Bosons at fillings 1/2, 3/2 and 6 of the lowest Landau level, between two metal gates

Spinless bosons on the infinite plane are confined to the lowest Landau level, with ν particles per flux quantum. Lengths are in magnetic lengths. Metal planes lie at distance 1 on both sides. The pair potential is v(r) = Σⱼ (−1)ʲ/√(r² + 4j²), summed over all integers j, with transform v̂(k) = 2π tanh(k)/k. We bound ε, the least interaction energy per particle less the uniform mean field, in this projected model.

Bounds are rounded outwards: lower ones and their terms down, and upper ones (the trial states' energies) up. Gaps and percentages come from the printed numbers.

The guiding centres Rⱼ have a structure factor s = ⟨|Σⱼ exp(ik·Rⱼ)|²⟩/N ≥ 0, averaged over angles and without the mean density's peak. Write x = k² and [f] = ∫s f exp(−x/2) dx. A particle has on average aₘ = 2ν − 2(−1)ᵐ + [Lₘ] ≥ 0 partners of relative angular momentum m, with Laguerre's Lₘ(x). The statistics make aₘ = 0 for odd m. With U = v̂/(4π), ε = ε₀ + [U]/2, where ε₀ = −½∫U exp(−x/2) dx = −0.34841, rounded down. Since s ≥ 0, any W ≤ U has [W] ≤ [U]. A certificate is a W whose moment the constraints bound from below. Interval arithmetic proves each inequality for all x > 0.

ν = 1/2.
W = 0.318L₀ + 0.026L₁ = 0.344 − 0.026x ≤ U

x | 0.5 | 1 | 2 | 4 | 7 | 10 | 15
U | 0.4305 | 0.3808 | 0.3141 | 0.2410 | 0.1871 | 0.1575 | 0.1290
W | 0.3310 | 0.3180 | 0.2920 | 0.2400 | 0.1620 | 0.0840 | −0.0460

So [W] = 0.584 − 0.688ν + 0.318a₀, and ε ≥ −0.34841 + 0.12000 = −0.22841.

ν = 3/2.
W = −0.034L₁ + 0.006L₃ = −0.028 + 0.016x + 0.018x²/2 − 0.006x³/6 ≤ U

x | 0.5 | 1 | 2 | 4 | 7.4 | 10 | 15
U | 0.4305 | 0.3808 | 0.3141 | 0.2410 | 0.1822 | 0.1575 | 0.1290
W | −0.0179 | −0.0040 | 0.0320 | 0.1160 | 0.1780 | 0.0320 | −1.138

So [W] = 0.056 + 0.056ν, and ε ≥ −0.3485 + 0.0700 = −0.2785.

ν = 6. Use the same certificate.

So [W] = 0.056 + 0.056ν, and ε ≥ −0.3485 + 0.1960 = −0.1525.

From above, a condensate with one vortex in each cell of area 2π has ε = νΣU(G²) exp(−G²/2), over nonzero reciprocal vectors. The triangular lattice's first shells, of six each, have G² = 4π/√3 times 1, 3 and 4, where U = 0.1839, 0.1072 and 0.09281. The table sums all shells, unrounded. Laughlin's 1/p state has aₘ = 0 for m < p, so its energy is at most the largest that the constraints then allow.

State | ν = 1/2 | ν = 3/2 | ν = 6
triangular vortex lattice | 0.0147 | 0.045 | 0.177
square vortex lattice | 0.0176 | 0.053 | 0.211
Laughlin fluid | −0.1926 (1/2) | – | –
domains of Laughlin's 1/2 and a vortex lattice | – | 0.119 (lattice at ν = 7/4) | –

Optimized lower bounds follow, first from the pair constraints up to a given m, and last with one group of them left out.

Constraints | ν = 1/2 | ν = 3/2 | ν = 6 | Time
s ≥ 0 alone | −0.3485 | −0.349 | −0.349 | –
m ≤ 1 | −0.2280 | −0.349 | −0.349 | 0.03 s
m ≤ 3 | −0.2280 | −0.277 | −0.148 | 0.03 s
m ≤ 5 | −0.2259 | −0.268 | −0.137 | 0.04 s
m ≤ 7 | −0.2252 | −0.268 | −0.137 | 0.05 s
m ≤ 11 | −0.2249 | −0.266 | −0.135 | 0.09 s
m ≤ 15 | −0.2249 | −0.265 | −0.134 | 0.09 s
m ≤ 19 | −0.2249 | −0.265 | −0.134 | 0.1 s
m ≤ 19 without the statistics' zeros | −0.2275 | −0.349 | −0.349 | –
m ≤ 19 without aₘ ≥ 0 | −0.3044 | −0.276 | −0.143 | –

With gaps relative to |ε₀|:
At ν = 1/2, −0.2249 ≤ ε ≤ −0.1926 (9.3%).
At ν = 3/2, −0.265 ≤ ε ≤ 0.045 (89%).
At ν = 6, −0.134 ≤ ε ≤ 0.177 (89%).

The first amplitudes at the relaxations' optima are uncertified, and 0 means under 0.0005.

m | 0 | 2 | 4 | 6
pseudopotential Vₘ | 0.399 | 0.0203 | 0.00347 | 0.000856
ν = 1/2: aₘ with pair constraints | 0 | 1.58 | 5.18 | 0
ν = 3/2: aₘ with pair constraints | 1.87 | 10.47 | 0 | 8.32
in the best trial state | 3.48 | 9.20 | 0 | 12.86
ν = 6: aₘ with pair constraints | 12.30 | 38.12 | 0 | 46.07
in the best trial state | 13.92 | 36.79 | 0 | 51.43